The dipole moment μ_z of thiazole from energy bounds alone

Thiazole, C₃H₃NS, is the planar ring S–CH–N–CH–CH, numbered 1 to 5 in that order. The ring atoms lie on a circle in the yz plane, with z pointing from its centre to S1 and numbers increasing from +z towards +y, and outside bonds are radial. It has S1–C2 = 1.73, C2–N3 = 1.31, N3–C4 = 1.35, C4–C5 = 1.39, C5–S1 = 1.71 and C–H = 1.09 Å. Ĥ is the Coulomb Hamiltonian of 6 π electrons (38 more are frozen) in 5 orbitals: π₁² π₂² π₃² of Hartree–Fock (RHF) in cc-pVDZ, and the 2 virtual π combinations closest to the STO-3G space. Its rounded integrals define a finite-basis problem, not the continuum one. Energies are in mEh, with totals counted from E(RHF) = −567.303 Eh. The Fock levels are π₁ −560 (26% on N3), π₂ −385 (50% on S1), π₃ −340 (31% each on C4 and C5), π₄ 197 (36% on C2) and π₅ 332 (40% on C4). Percentages are uncertified weights of orbitals on atoms and, below, of vectors in excitations i → a of the RHF determinant (only the largest are listed).

ψ is the lowest of 50 ¹A′ states (in Cs), and A is the dipole moment μ_z, Σqz over all charges q, about the centre of nuclear charge (in D). Operators are projected on these states. Enclose ⟨A⟩ in ψ from the concavity of the lowest energy of Ĥ + λA, using a sharp floor under the second level and these trial states, found anew at each λ in fixed orbitals: Ritz vectors in the Hartree–Fock determinant's Krylov spaces. Bounds are rounded outwards. Widths are taken from the printed bounds; other table entries, intermediate steps and diagnostics use unrounded values.

As exceptions, the worked example's bounds on ⟨A⟩, its δ, each λ* and ratios quoted in the text come from the printed numbers. The Ritz bound U is rounded up, and Temple's L down.

Shell by shell, RHF gives −2.907 (frozen electrons) + 2×1.446 (π₁) − 2×0.792 (π₂) + 2×1.209 (π₃) ≈ 0.82. A's spectrum lies between A₋ = −13.6 and A₊ = 20.7. With ψ as a trial state, the lowest ¹A′ level of Ĥ + λ(A − 0.8) obeys E₀(λ) ≤ E₀(0) + λ(⟨A⟩ − 0.8). So ⟨A⟩ is enclosed by a Ritz bound U ≥ E₀(0) and Temple's L = E − σ²/(β − E) ≤ E₀(±λ), where E and σ are a trial state's mean energy and spread. β is the second level (at λ = 0, 32% π₂ → π₄) rounded down, and is proved by an untimed Cholesky factorization after lifting the lowest state. λ is in mEh per D.

Krylov 4 (4 functions) has U = −49.691. At λ = 2, L = −50.1908 − 14.145²/(246 + 50.1908) ≈ −50.867, so ⟨A⟩ ≥ 0.8 + (−50.867 + 49.691)/2 ≈ 0.21. At λ = −2, L = −49.6477 − 10.689²/(247 + 49.6477) ≈ −50.033, so ⟨A⟩ ≤ 0.8 + (−49.691 + 50.033)/2 ≈ 0.98.
λ | E | σ | β | L | ⟨A⟩
−10 | −54.148 | 9.95 | 242 | −54.483 | ≤ 1.28
−5 | −50.448 | 9.03 | 246 | −50.724 | ≤ 1.01
−2 | −49.648 | 10.7 | 247 | −50.033 | ≤ 0.98
−1 | −49.612 | 11.5 | 247 | −50.056 | ≤ 1.17
−0.5 | −49.638 | 11.9 | 247 | −50.114 | ≤ 1.65
0 | −49.691 | 12.3 | 247 | −50.204 | –
0.5 | −49.774 | 12.8 | 247 | −50.323 | ≥ −0.47
1 | −49.885 | 13.2 | 247 | −50.474 | ≥ 0.01
2 | −50.191 | 14.1 | 246 | −50.867 | ≥ 0.21
5 | −51.780 | 17.0 | 244 | −52.754 | ≥ 0.18
10 | −56.604 | 21.5 | 239 | −58.163 | ≥ −0.05

Summed over excited states, the uncertified curvature −E₀″(0) is χ = 2×1.78²/297 (32% π₂ → π₄) + 2×0.883²/372 (43% π₃ → π₄) + 2×3.29²/389 (20% π₃ → π₅) + 2×2.79²/520 (45% π₁ → π₄) + … ≈ 0.117. If the uncertainty δ = U − L(0) = 0.513 and χ stayed constant, ±λ would give a width of 2δ/λ + χλ, which is least, 0.69, at λ* = √(1.026/0.117) ≈ 3.0. Of the actual 0.77, rounding aside, about 48% comes from the errors of L, 31% from curvature and the rest from the error of U. Upper bounds E cannot replace L: doing so at λ = ±0.2 would claim [0.652, 0.675], and miss the true 0.636.

For each trial space, trying round λ in a range set by λ*, the excitation gap and A's spread, and with the width in units of 0.182, the distance from RHF's 0.818 to the uncertified true 0.636:
trial | dimension | ms each | δ | λ* | best λ tried | lower | upper | width
RHF | 1 | <0.1 | 160 | 52 | ±20 | −12 | 13 | 140
Krylov 2 | 2 | 0.2 | 16 | 17 | ±10 | −2.0 | 3.1 | 28
Krylov 4 | 4 | 0.4 | 0.51 | 3.0 | ±2 | 0.21 | 0.98 | 4.2
Krylov 6 | 6 | 0.6 | 0.021 | 0.60 | ±0.5 | 0.56 | 0.71 | 0.82
Krylov 8 | 8 | 0.8 | 0.00038 | 0.081 | ±0.1 | 0.626 | 0.646 | 0.11

From Krylov 4 to Krylov 8, δ shrinks 1300-fold and the width 38-fold. The RHF value, 0.8184, is first excluded by Krylov 6, and Krylov 8 proves that correlation in this space lowers ⟨A⟩ by 0.172 to 0.193 D. ⟨A⟩ is positive, as Krylov 4 is the first to prove. Of the uncertified shift, −0.182, changes of occupation (chiefly π₁ −0.031, π₂ −0.033, π₃ −0.067, π₄ +0.077 and π₅ +0.053) supply 0.149. The other −0.331 is off-diagonal, A_pq times the density matrix, with its largest terms from π₁–π₂ (2×3.90×(−0.0201) ≈ −0.16), π₂–π₄ (2×2.78×(−0.0225) ≈ −0.13) and π₂–π₃ (2×1.05×(−0.0206) ≈ −0.043).